Temple and Schur bounds for Mn₅ as a 5-site fragment of the face-centred cubic lattice

All 5 sites are Mn³⁺ (s = 2). H = Σ J Sᵢ·Sⱼ over 5 bonds (model values, cm⁻¹):
J = 16 on 1–3
J = 12 on 1–4, 2–4, 4–5
J = 8 on 3–4
Bound E(S), the lowest energy of total spin S, and find the ground state's spin.

Bounds are rounded outwards (lower ones down, upper ones up), and the squared elements w and the terms of Schur's sum are rounded up. Errors and differences come from the printed numbers.

With S(…) summing spins, H is H₀ = 16 S₁·S₃ + 12 S(1,2,3,5)·S₄ plus V = −4 S₃·S₄. If S(1,3), S(1,3,5) and S(1,2,3,5) have spins a, b and c, H₀ has Kambe's levels ε = 8 a(a+1) − 6 c(c+1) + 6 S(S+1) − 132. Also −4 S₃·S₄ ≥ −4×2×2 = −16.

By Weyl, a sector's nth level is at least its nth ε − 16; ρ is this bound for n = 2. Its first Kambe state has ⟨H⟩ = η ≥ E, where each bond of V adds J × projection factors × the dot product of the groups it joins. V's squared elements w to other states follow from 6j symbols, and only nonzero ones are listed. Temple gives E ≥ η − Σw/(ρ − η) if η < ρ. The Schur complement gives E ≥ L if L < ρ and Σ w/(ε − 16 − L) ≤ η − L.

S = 3, 70 multiplets: (a, b, c) = (1, 3, 5) at ε = −224, (2, 3, 5) at −192, (2, 4, 5) at −192, (0, 2, 4) at −180, …
  η = −224 − 4×(1/10)×(−12) = −219.2, and ρ = −208.
  To (2, 3, 5) at −192: w = 4²×378/125 = 48.384
  To (2, 4, 5) at −192: w = 4²×126/125 = 16.128
  To (0, 2, 4) at −180: w = 4²×44/15 < 46.94
  To (1, 2, 4) at −164: w = 4²×11/45 < 3.912
  To (1, 3, 4) at −164: w = 4²×11/225 < 0.7823
  To (2, 2, 4) at −132: w = 4²×11/75 < 2.347
  To (2, 3, 4) at −132: w = 4²×77/750 < 1.643
  To (2, 4, 4) at −132: w = 4²×3/250 = 0.192
  Temple: E ≥ −219.2 − 120.3283/11.2 ≥ −229.95.
  Schur: L = −224.83 works, as 48.384/16.83 + 16.128/16.83 + 46.94/28.83 + 3.912/44.83 + 0.7823/44.83 + 2.347/76.83 + 1.643/76.83 + 0.192/76.83 ≤ 2.875 + 0.959 + 1.629 + 0.088 + 0.018 + 0.031 + 0.022 + 0.003 = 5.625 ≤ 5.63.

S = 2, 65 multiplets: (a, b, c) = (0, 2, 4) at ε = −216, (1, 2, 4) at −200, (1, 3, 4) at −200, (0, 2, 3) at −168, …
  η = −216 + 0 = −216, and ρ = −216.
  To (1, 2, 4) at −200: w = 4²×25/3 < 133.4
  To (1, 3, 4) at −200: w = 4²×5/3 < 26.67
  To (1, 1, 3) at −152: w = 4²×54/35 < 24.69
  To (1, 2, 3) at −152: w = 4²×3/7 < 6.858
  To (1, 3, 3) at −152: w = 4²×1/35 < 0.4572
  Temple fails, as η ≥ ρ.
  Schur: L = −228.92 works, as 133.4/12.92 + 26.67/12.92 + 24.69/60.92 + 6.858/60.92 + 0.4572/60.92 ≤ 10.326 + 2.065 + 0.406 + 0.113 + 0.008 = 12.918 ≤ 12.92.

S = 4, 64 multiplets: (a, b, c) = (2, 4, 6) at ε = −216, (1, 3, 5) at −176, (3, 4, 6) at −168, (3, 5, 6) at −168, …
  η = −216 − 4×(1/6)×(−14) = −620/3, between −206.667 and −206.666, and ρ = −192.
  To (1, 3, 5) at −176: w = 4²×182/55 < 52.95
  To (3, 4, 6) at −168: w = 4²×56/45 < 19.92
  To (3, 5, 6) at −168: w = 4²×8/15 < 8.534
  To (2, 3, 5) at −144: w = 4²×13/33 < 6.304
  To (2, 4, 5) at −144: w = 4²×13/99 < 2.102
  To (3, 3, 5) at −96: w = 4²×104/3465 < 0.4803
  To (3, 4, 5) at −96: w = 4²×104/3465 < 0.4803
  To (3, 5, 5) at −96: w = 4²×16/3465 < 0.07389
  Temple: E ≥ −206.667 − 90.84449/14.666 ≥ −212.87.
  Schur: L = −210.74 works, as 52.95/18.74 + 19.92/26.74 + 8.534/26.74 + 6.304/50.74 + 2.102/50.74 + 0.4803/98.74 + 0.4803/98.74 + 0.07389/98.74 ≤ 2.826 + 0.745 + 0.32 + 0.125 + 0.042 + 0.005 + 0.005 + 0.001 = 4.069 ≤ 4.073.

Diagonalization certifies −222.5080 ≤ E(3) ≤ −222.5079. Errors from that upper end, relative to η − E ≈ −219.2 + 222.5079 = 3.3079, with Schur and Ritz keeping the lowest Kambe states exactly:
  Weyl: ≥ −240 (529%)
  Temple: ≥ −229.95 (225%)
  1 state: ≥ −224.83 (70%), ≤ −219.2 (100%)
  3 states: ≥ −223.00 (15%), ≤ −221.02 (45%)
  6 states: ≥ −222.524 (0.49%), ≤ −222.459 (1.5%)
  9 states: ≥ −222.5096 (0.051%), ≤ −222.489 (0.57%)
  16 states: ≥ −222.5083 (0.012%), ≤ −222.5052 (0.082%)
Second-order perturbation theory, −219.2 − 48.384/32 − 16.128/32 − 46.94/44 − 3.912/60 − 0.7823/60 − 2.347/92 − 1.643/92 − 0.192/92 ≈ −222.41, is too high by 3.0% of η − E.

For other spins Weyl gives E(1) ≥ −208 from (0, 2, 3), E(5) ≥ −208 from (3, 5, 7), E(0) ≥ −184 from (0, 2, 2), and no less for the rest. That leaves S = 2 and 3 open. With every sector diagonalized, E(2) ≤ −223.391 and any other spin has E ≥ −222.508, so 2 is lowest, by at least 0.883 cm⁻¹.